Two electrons in an oblate quantum dot

Two electrons in a trap with frequencies 1, 1 and 1.8 have the relative Hamiltonian H = p² + ¼[x² + y² + 3.24z²] + λ/r on ℝ³, in oscillator units, with λ = 2. E₁ ≤ E₂ ≤ … are its singlet levels that are even in z, with angular momentum 0 about that axis.

Bounds, including ρ, are rounded outwards (lower ones down, upper ones up). Gaps come from the printed numbers.

At λ = 0, the levels 1.8(i + ½) + (j + 1), with i even and j = 0, 2, …, begin with 1.9 at (0, 0), 3.9 at (0, 2), 5.5 at (2, 0), 5.9 at (0, 4) and 7.5 at (2, 2). The tangent 2/r ≥ 3/1.91 − r²/1.91³ takes 0.5741 off each squared trap frequency, leaving modes 1.6328 and 0.6526. So E₁ ≥ 3.039 from 1.5707 + 0.5 × 1.6328 + 1 × 0.6526 and E₂ ≥ 4.344 from 1.5707 + 0.5 × 1.6328 + 3 × 0.6526.

Trial functions are rᵏ Y(l, m = 0) exp(−0.325r²), with θ the angle from the z axis and |l| ≤ k ≤ D. H sends rᵏ to [l(l + 1) − k(k + 1)]rᵏ⁻² + λrᵏ⁻¹ + (1.3k + 1.95)rᵏ + (−0.1725 + 0.56 cos²θ)rᵏ⁺², and between l = 0, 2 and 4, cos²θ has diagonal 1/3, 11/21, 39/77 and couplings √(4/45) and √(16/245).

Levels rise with λ, and if Eₙ₊₁ ≥ ρ, a state with mean η < ρ and variance σ² proves Eₙ ≥ η − σ²/(ρ − η). So start from E₅ ≥ 7.5, and raise λ while the Ritz value of E₄ (D = 28) stays under that.
λ | Ritz values just below η | η − σ²/(ρ − η) | from here on
2 | 3.38, 5.08, 6.56 | 6.9739 − (1.7×10⁻¹⁵)/(7.5 − 6.9739) | E₄ ≥ 6.973

At λ = 2, take ρ = 6.973. On the lowest three Ritz vectors, each negative eigenvalue μ of H − ρ against (H − ρ)² gives one of Lehmann's lower bounds ρ + 1/μ, from E₃ down. E₁'s gap is relative to its Coulomb shift 1.48.
D | functions | E₃ | E₂ | E₁ | σ² for E₁ | gap | time
4 | 9 | [5.91, 6.62] | [5.00, 5.13] | [3.3784, 3.3805] | 0.0066 | 0.14% | 9 ms
6 | 16 | [6.46, 6.57] | [5.076, 5.087] | [3.379424, 3.379518] | 0.00033 | 0.0064% | 9 ms
8 | 25 | [6.5480, 6.5581] | [5.08375, 5.08442] | [3.3794802, 3.3794841] | 1.4×10⁻⁵ | 0.00026% | 10 ms
12 | 49 | [6.557535, 6.557571] | [5.0842907, 5.0842923] | [3.379482966, 3.379482972] | 1.8×10⁻⁸ | 4.1×10⁻⁷% | 30 ms
For E₁ alone, ρ = 4.344 would have served too. E₁'s trial state has weights 0.9229, 0.0741, 0.0029 in l = 0, 2, 4, and under 0.0001 in each other l.